The two lowest D levels of three bosons on a centre of charge 6, by Lehmann's method

Three identical spinless bosons of unit mass and charge −1 move around a fixed charge Z = 6. In the continuum and in atomic units, H = Σᵢ(pᵢ²/2 − 6/rᵢ) + Σᵢ<ⱼ 1/rᵢⱼ. The sector D has L = 2 and even parity, with multiplets at E₁ ≤ E₂ ≤ …. Enclose E₁ and E₂.

Bounds and ranges are rounded outwards (lower ends down, upper ends up), with c and η rounded up. Gaps and the last table's ranges come from the printed numbers.

For a large nuclear charge Z, first-order perturbation theory gives:
order as Z → ∞ | configuration | energy | at Z = 6
1 | 1s²3d | −(19/18)Z² + 0.8475Z | −32.92
2 | 1s²4d | −(33/32)Z² + 0.7502Z | −32.62
3 | 1s²5d | −(51/50)Z² + 0.7051Z | −32.49

Lehmann's method needs a proved count of the D levels below some ρ. Bazley's inequality 1/r₁₂ ≥ P(P r₁₂ P)⁻¹P gives solvable Hamiltonians below H, where P projects on pairs from a set of hydrogenic and compact Slater-type orbitals. All omitted orbitals of each l are lowered to the first of them (marked ≥) and feel no repulsion, so the lowest state that uses one is infinitely degenerate, and caps every bound.
orbitals | states | cap (core + omitted orbitals) | E₁ ≥ | E₂ ≥ | E₃ ≥
no repulsion | – | – | −38 | −37.125 | −36.72
1s, 3d–5d | 35 | S + ≥6d at −33.758 | −34.161 | −33.765 | −33.758
1s, 3d–7d + 2 compact | 172 | S + ≥8d at −32.990 | −33.612 | −33.215 | −33.032
1s, 3d–7d + 5 compact | 346 | S + ≥8d at −32.816 | −33.438 | −33.041 | −32.858
1s, 3d–7d + 9 compact | 719 | S + ≥8d at −32.767 | −33.387 | −32.992 | −32.809
1s, 3d–7d + 14 compact | 1454 | S + ≥8d at −32.747 | −33.366 | −32.971 | −32.788
1s, 3d–8d + 25 compact | 5979 | S + ≥9d at −32.670 | −33.343 | −32.951 | −32.769

From above, 450 Gaussians exp(−Σ aᵢⱼ rᵢ·rⱼ) times (uₓ + iu_y)(vₓ + iv_y), with u and v linear in the rᵢ, projected on D, give E₁ ≤ −33.295383 and E₂ ≤ −32.90633. E₁ and E₂ are at least 0.34 apart; E₂ and E₃ are at least 0.13 apart. So exactly two levels lie below ρ = −32.769.

If (H − x)(H − ρ)/(H + c) is negative on a j-dimensional trial space, with H + c > 0, at least j levels lie between x and ρ. For normalized Ritz vectors ψᵢ with values Uᵢ, the inverse is needed only on Rᵢ = (H − Uᵢ)ψᵢ, and only from above (Goerisch). Split H into kinetic and potential energy, T + V. In this sector H ≥ −33.343, so a dilation gives 0.88T + V ≥ −33.343/0.88. Hence H + c ≥ 0.12(T + 4) for c = 38.37 ≥ 0.12 × 4 + 33.343/0.88. Heat kernels then give a matrix η ≥ ⟨Rᵢ,(T + 4)⁻¹Rⱼ⟩. As (ρ + c)/0.12 ≤ 46.7, level i loses about 46.7ηᵢᵢ/(ρ − Uᵢ) while that is well below the spacings. Otherwise a higher vector's loss can drag down the levels beneath it. The proved bounds solve the whole 2×2 problem, in ball arithmetic.
10 Gaussians (1.3 s):
  U₁ = −33.190, ‖R₁‖² = 311, η₁₁ = 0.0802, proved E₁ ≥ −37.95
  U₂ = −32.8230, ‖R₂‖² = 311, η₂₂ = 0.0780, proved E₂ ≥ −36.46
30 Gaussians (3.6 s):
  U₁ = −33.287, ‖R₁‖² = 105, η₁₁ = 0.00779, proved E₁ ≥ −34.91
  U₂ = −32.896, ‖R₂‖² = 107, η₂₂ = 0.00864, proved E₂ ≥ −33.889
80 Gaussians (7.9 s):
  U₁ = −33.2949, ‖R₁‖² = 36.6, loss ≈ 46.7 × 4.53×10⁻⁴/0.526 = 0.040, proved E₁ ≥ −33.3391
  U₂ = −32.905, ‖R₂‖² = 33.9, loss ≈ 46.7 × 4.89×10⁻⁴/0.136 = 0.17, proved E₂ ≥ −33.063
200 Gaussians (37 s):
  U₁ = −33.29537, ‖R₁‖² = 7.19, loss ≈ 46.7 × 1.36×10⁻⁵/0.526 = 0.0012, proved E₁ ≥ −33.29658
  U₂ = −32.90631, ‖R₂‖² = 7.38, loss ≈ 46.7 × 1.93×10⁻⁵/0.137 = 0.0066, proved E₂ ≥ −32.91287
450 Gaussians (140 s):
  U₁ = −33.295383, ‖R₁‖² = 1.91, loss ≈ 46.7 × 2.89×10⁻⁶/0.526 = 2.6×10⁻⁴, proved E₁ ≥ −33.295640
  U₂ = −32.90633, ‖R₂‖² = 2.49, loss ≈ 46.7 × 4.26×10⁻⁶/0.137 = 0.0015, proved E₂ ≥ −32.90778

Lower bounds with 450 Gaussians, and gaps relative to binding energies of about 0.889 and 0.500:
method | E₁ | E₂
comparison Hamiltonian | −33.343 (5.4%) | −32.951 (8.9%)
Lehmann without the weight 1/(H + c) | −51.1 (2000%) | −36.91 (801%)
one vector, ρ = the next comparison level | −33.295761 (0.043%) | −32.90778 (0.29%)
one vector, ρ = the bound just proved for the level above | −33.295722 (0.038%) | −32.90778 (0.29%)
both vectors together | −33.295640 (0.029%) | −32.90778 (0.29%)
For E₁, moving ρ from −32.951 to −32.769 by including the higher vector narrows the gap by a factor of 1.5.

The D continuum starts at the lowest S level of two bosons, which a separate calculation puts in [−32.40626, −32.40624]. The best enclosures follow, with each binding energy also written as 8/ν². The last two columns are the trial states', and uncertified.
i | Eᵢ | Eᵢ − E₁ | binding | ν | ⟨Σrᵢ⟩ | repulsion
1 | [−33.295640, −33.295383] | 0 | [0.88912, 0.88940] | [2.99913, 2.99962] | 3.16 | 4.327
2 | [−32.90778, −32.90633] | [0.3876, 0.3894] | [0.5000, 0.5016] | [3.9936, 4.0000] | 5.78 | 3.939